Entropy of a five-state model with exclusions up to second neighbours on the square lattice

Each site of the infinite square lattice is in one of the states a, b, c, d, e. Horizontal, vertical and diagonal neighbours must form one of the pairs aa, ab, ac, ad, ae, in either order. All allowed configurations have weight 1. Bound κ = lim Z^(1/N), where Z sums these weights on a rectangle of N sites with free boundaries. The entropy per site is ln κ.

Bounds are rounded outwards (lower ones down, upper ones up), and the gaps between them come from the printed numbers.

Let λₙ and μₙ be the growth factors of Z per row on an open strip and on a cylinder, with rows of n sites. Building Z column by column instead uses a matrix S that is symmetric, because the weights are mirror symmetric. Rayleigh's principle for S, with half of a strip as trial vector, gives κ^(n−m) ≥ λₙ/λₘ for odd m < n, and tr Sⁿ gives κⁿ ≤ μₙ for even n (Calkin–Wilf).

Each growth factor is the top eigenvalue of a transfer matrix T. Rows equivalent under spatial symmetry, exchanging d with e, exchanging c with d or exchanging b with c form one class, as do those joined by a slash, which continue alike. Entry (i, j) sums the weights of all rows of class j that can follow one of class i. Rows that are forbidden, or that nothing can follow, are left out.

Strip of 1, on a, b: T = [1 4; 1 0], so λ₁ = (1 + √17)/2 ≈ 2.5616.
Strip of 2, on aa, ab: T = [1 8; 1 0], so λ₂ = (1 + √33)/2 ≈ 3.3723. Closing it changes nothing, so μ₂ = λ₂.
Strip of 3, on aaa, aab, aba/bab/bac: T = [1 8 20; 1 4 0; 1 0 0] has the characteristic factor x³ − 5x² − 24x + 80, so λ₃ ≈ 6.7993.
Cylinder of 3, on aaa, aab: T = [1 12; 1 0], so μ₃ = 4.
Strip of 4, on aaaa, aaab, aaba, abab/abac/baab/baac: T = [1 8 8 48; 1 4 4 0; 1 4 0 0; 1 0 0 0] maps (31, 10, 7, 3) to (311, 99, 71, 31), so 99/10 ≤ λ₄ ≤ 31/3. Numerically, λ₄ ≈ 10.061.
Cylinder of 4, on aaaa, aaab, abab/abac: T = [1 16 32; 1 4 0; 1 0 0] has the characteristic factor x³ − 5x² − 44x + 128, so μ₄ ≈ 8.4202.

Each eigenvalue lies between a Rayleigh quotient and the largest ratio (Tv)ᵢ/vᵢ of a positive vector (Collatz–Wielandt), and what follows uses those enclosures unrounded, or the exact values. The table takes the best m, and gives the least gap so far in ln κ over the entropy, Δ ≈ 0.51 per site. The time at n = 5 includes finding μ₅.
n | m | κ ≥ | κ ≤ | gap/Δ | time
2 | 1 | 1.3164 | 1.8364 | 65% | <0.01 s
3 | 1 | 1.6292 | – | 23% | <0.01 s
4 | 1 | 1.5777 | 1.7035 | 8.7% | <0.01 s
5 | 3 | 1.6463 | – | 6.7% | 0.03 s
6 | 1 | 1.6235 | 1.6794 | 3.9% | 0.2 s
7 | 5 | 1.6565 | – | 2.7% | 0.2 s
8 | 3 | 1.6442 | 1.6729 | 1.9% | 8 s

Parity matters here: λ₃/λ₂ = 2.016 exceeds κ and μ₃^(1/3) = 1.587 is below κ. The trial vector may also weight the states a, b, c, d, e along each side of the strip: (3, 1, 1, 1, 1) lifts √(λ₃/λ₁) from 1.6292 to 1.6644, and (1, 0, 0, 0, 1) lifts √(λ₅/λ₃) from 1.6463 to 1.6690.

Altogether 1.6690 ≤ κ ≤ 1.6729, so 0.5122 ≤ ln κ ≤ 0.5146. With activities exp(∓0.2) for state a, μ₈ gives κ ≤ 1.4202 and κ ≤ 1.9727. By convexity, with κ ≥ 1.6690, its share ρ of the sites obeys 0.807 ≤ ρ ≤ 0.836.